Two electrons on a 3-sphere, between two solvable couplings

Two electrons on the surface of a 3-sphere in ℝ⁴ have H = −½(∇₁² + ∇₂²) + V, with V = 31/r along the chord r, for unit radius. For a radius of 31 bohr the energy is E/961 hartree. E is the lowest level of symmetry ³Dᵉ, whose states are functions of r times x₁y₁ − x₂y₂.

Bounds are rounded outwards (lower ones down, upper ones up), and λ's fraction of the way between the solvable couplings is rounded down. Relative errors come from the printed numbers.

Write the state as f(r) times the free state with orbital momenta 0 and 2. On f, H = 4 + K + V, and means ⟨…⟩ have the weight r⁴(4 − r²)^(3/2) on [0, 2]. Here Krᵏ = ¼k(k + 8) rᵏ − k(k + 3) rᵏ⁻². With V = λ/r and ε = E − 4, f = Σcₖrᵏ needs k(k + 3)cₖ = λcₖ₋₁ + [¼(k − 2)(k + 6) − ε]cₖ₋₂, with c₀ = 1.

To end at degree 5 the series needs ε = 65/4, and then c₁ = (1/4)λ, c₂ = −13/8 + (1/40)λ², c₃ = −(41/144)λ + (1/720)λ³, c₄ = 585/896 − (163/8064)λ² + (1/20160)λ⁴, c₅ = (23633/322560)λ − (421/537600)λ³ + (1/806400)λ⁵ and c₆ = −1105/21504 + (51343/17418240)λ² − (229/12441600)λ⁴ + (1/43545600)λ⁶. The largest zero of c₆, λ ≈ 24.30166, gives the nodeless ground state f ≈ 1 + 6.075r + 13.14r² + 13.01r³ + 6.016r⁴ + 1.052r⁵.

To end at degree 6 the series needs ε = 21, and then c₁ = (1/4)λ, c₂ = −21/10 + (1/40)λ², c₃ = −(181/480)λ + (1/720)λ³, c₄ = 6/5 − (373/13440)λ² + (1/20160)λ⁴, c₅ = (769/5120)λ − (611/537600)λ³ + (1/806400)λ⁵, c₆ = −1/5 + (2867/387072)λ² − (851/29030400)λ⁴ + (1/43545600)λ⁶ and c₇ = −(18707/1433600)λ + (247831/1354752000)λ³ − (73/145152000)λ⁵ + (1/3048192000)λ⁷. The largest zero of c₇, λ ≈ 32.06835, gives likewise f ≈ 1 + 8.017r + 23.61r² + 33.71r³ + 25.12r⁴ + 9.392r⁵ + 1.391r⁶.

ε(λ) is concave, being a minimum of linear functions, and λ = 31 lies at least 0.86244 of the way from 24.30166 to 32.06835, so ε ≥ 65/4 + 0.86244 × 19/4 ≥ 20.3465. The two exact states, used as trial states, give the tangents 65/4 + 6.69834 × 0.618820 ≤ 20.39507 and 21 − 1.06835 × 0.605171 ≤ 20.35347, whose slopes are their means of 1/r.

At λ = 31 itself, take ε = 20.32, the best from a scan, and stop at degree 6, working with exact coefficients and rounding only for display:
f ≈ 1 + 7.75r + 21.993r² + 30.097r³ + 21.288r⁴ + 7.4165r⁵ + 0.97771r⁶
(K + V − 20.32)f ≈ 0.1237r⁵ + 0.6648r⁶.
Both are positive, so Barta gives ε ≥ 20.32.
With 21.22 and degree 5:
f ≈ 1 + 7.75r + 21.903r² + 29.554r³ + 20.033r⁴ + 5.9423r⁵
(K + V − 21.22)f ≈ −0.4884r⁴ − 29.53r⁵.
Their signs differ everywhere, so the mean energy is lower and ε ≤ 21.22.

⟨Krᵏ⟩ = 0 and ⟨r⟩ = μ = (4096/945)/π ≈ 1.379680 give ⟨r²⟩ = 2, ⟨r³⟩ = (24/11)μ, ⟨r⁴⟩ = 14/3, ⟨r⁵⟩ = (768/143)μ, ⟨r⁶⟩ = 12, ⟨r⁷⟩ = (2048/143)μ and ⟨r⁸⟩ = 33, and so on. So Barta's unrounded f has ⟨f²⟩ ≈ 137886, mean 20.32 + 0.03262217 and variance 5.944×10⁻⁵. The series ends at degree 7 with one change of sign at λ ≈ 27.66, where the second level is therefore at least 105/4, and it rises with λ, so Temple subtracts 5.944×10⁻⁵/(105/4 − 20.35262217).

Against the estimate ε ≈ 20.35261493 from 14 powers:
method | ε | relative error
chord | ≥ 20.3465 | 0.030%
series of degree 6 | ≥ 20.32 | 0.16%
Temple | ≥ 20.3526120 | 1.4×10⁻⁵%
better tangent | ≤ 20.35347 | 0.0042%
series of degree 5 | ≤ 21.22 | 4.3%
mean of Barta's f | ≤ 20.3526222 | 3.6×10⁻⁵%
Hence 24.3526120 ≤ E ≤ 24.3526222.